The second electron miniband of a CdZnSe/ZnSe superlattice with eight layers in 19.7 nm

At zero in-plane momentum, an electron's envelope u(z) has H = −(d/dz) p (d/dz) + V, with p = (38.1/m) meV nm² for a relative mass m. These model layers repeat without end:

layer | material | d (nm) | V (meV) | m
1 | ZnSe | 1.2 | 250 | 0.16
2 | Cd0.3Zn0.7Se | 4 | 0 | 0.14
3 | Cd0.15Zn0.85Se | 1.5 | 120 | 0.15
4 | ZnSe | 1.5 | 250 | 0.16
5 | Cd0.3Zn0.7Se | 3.5 | 0 | 0.14
6 | ZnSe | 1.5 | 250 | 0.16
7 | Cd0.3Zn0.7Se | 5 | 0 | 0.14
8 | Cd0.15Zn0.85Se | 1.5 | 120 | 0.15

Enclose miniband 2 for all Bloch vectors, in meV.

All bounds are rounded outwards (lower ones down, upper ones up). Widths, gaps and percentages come from the printed bounds.

A free (Neumann) cut lets u jump, so it can only lower the levels. A hard (Dirichlet) one forces u = 0, and can only raise them. Neither leaves any dependence on the Bloch vector. Cutting all eight interfaces leaves boxes with levels V + p(jπ/d)², from j = 0 if free and j = 1 if hard. Here p ≈ 238.13, 272.14, 254.0, 238.13, 272.14, 238.13, 272.14, 254.0 and pπ²/d² ≈ 1632, 167.9, 1114, 1045, 219.3, 1045, 107.4, 1114. Rounded outwards, the free levels start 0, 0, 0 and the hard ones 108, 168, 220.

Cutting through the middles of layers 1, 4 and 6 leaves three wells.

between layers | lowest free levels ≥ | lowest hard levels ≤
1 and 4 | 46.6, 173.9 | 72.6, 271.8
4 and 6 | 56.3 | 110.2
6 and 1 | 38.0, 141.5 | 52.6, 203.6

Sorted, these put miniband 2 in [46.6, 72.6] and miniband 3 above 56.3, which doesn't separate them.

Each level is certified by a count. A layer's solution with end values u and w gives ⟨H − E⟩ = a(u² + w²) − 2buw, where q = √(|E − V|/p), a = pq cot qd and b = pq/sin qd (hyperbolic if E < V). Adding these forms gives an exact Schur complement, a cyclic matrix in which neighbouring interfaces couple by −b (the last by +b if u is antiperiodic). So the levels below E number Σ ⌊qd/π⌋, over layers with E > V, plus that matrix's negative pivots (Wittrick–Williams).

By Floquet theory the bottom of miniband 2 is the second antiperiodic level. At E = 57.3, with p and q unrounded in the later columns:

layer | E − V | q | qd | a | b
1 | −192.7 | 0.8996 | 1.079 | 270.125 | 164.562
2 | 57.3 | 0.4589 | 1.835 | −33.840 | 129.379
3 | −62.7 | 0.4968 | 0.745 | 199.581 | 154.618
4 | −192.7 | 0.8996 | 1.349 | 245.121 | 119.153
5 | 57.3 | 0.4589 | 1.606 | −4.399 | 124.953
6 | −192.7 | 0.8996 | 1.349 | 245.121 | 119.153
7 | 57.3 | 0.4589 | 2.294 | −110.299 | 166.612
8 | −62.7 | 0.4968 | 0.745 | 199.581 | 154.618

From the interface before layer 1, the diagonal is 469.706, 236.285, 165.741, 444.702, 240.722, 240.722, 134.822, 89.282 and the corner entry 154.618. These rounded entries have pivots 470, 179, 72.0, 113, 115, 105, −0.63, 4865, of the same signs as the exact ones, so the count is 0 + 1 = 1 and the bottom is above 57.3.

The top of miniband 2 is the second periodic level. At E = 59.6:

layer | E − V | q | qd | a | b
1 | −190.4 | 0.8942 | 1.073 | 269.33 | 164.92
2 | 59.6 | 0.4680 | 1.872 | −39.55 | 133.36
3 | −60.4 | 0.4876 | 0.731 | 198.51 | 155.13
4 | −190.4 | 0.8942 | 1.341 | 244.19 | 119.54
5 | 59.6 | 0.4680 | 1.638 | −8.56 | 127.64
6 | −190.4 | 0.8942 | 1.341 | 244.19 | 119.54
7 | 59.6 | 0.4680 | 2.340 | −123.27 | 177.24
8 | −60.4 | 0.4876 | 0.731 | 198.51 | 155.13

From the interface before layer 1, the diagonal is 467.84, 229.78, 158.96, 442.70, 235.63, 235.63, 120.92, 75.24 and the corner entry −155.13. These rounded entries have pivots 468, 172, 55.3, 7.9, −1579, 246, 62.8, −23.9, of the same signs as the exact ones, so the count is 0 + 2 = 2 and the top is below 59.6.

Bisecting on the same count gives the levels for each choice of cut:

cut at | bottom ≥ | top ≤ | excess over the last row's width | time
every interface | 0 | 168 | 7678% | –
every barrier | 46.6 | 72.6 | 1104% | 0.3 s
middle of layer 1 only | 47.6 | 67.3 | 812% | 0.1 s on average
middle of layer 2 only | 51.5 | 78.5 | 1150% | –
middle of layer 3 only | 46.1 | 75.4 | 1256% | –
middle of layer 4 only | 57.18 | 61.39 | 95% | –
middle of layer 5 only | 57.12 | 59.66 | 18% | –
middle of layer 6 only | 57.06 | 60.08 | 40% | –
middle of layer 7 only | 45.7 | 77.2 | 1358% | –
middle of layer 8 only | 55.93 | 59.58 | 69% | –
no cut | 57.38 | 59.54 | – | 0.1 s

The free cut in layer 1 loses about 9.8 at the bottom. Adding γu² just after it and subtracting γu² just before it changes nothing in the uncut crystal, but makes the bound 54.44 at γ = 100, 57.38 at γ = 200 and 47.38 at γ = 400 meV nm. These γ are chosen from the uncut crystal's edge state, as about half, once and twice its p(du/dz)/u ≈ 201 there.

With no cut, the bottom is also at most 57.39 and the top at least 59.53, so the width lies in [2.14, 2.16]. Miniband 1 ends in [42.68, 42.69], so the gap below lies in [14.69, 14.71]. Miniband 3 starts in [79.21, 79.22], so the gap above lies in [19.67, 19.69].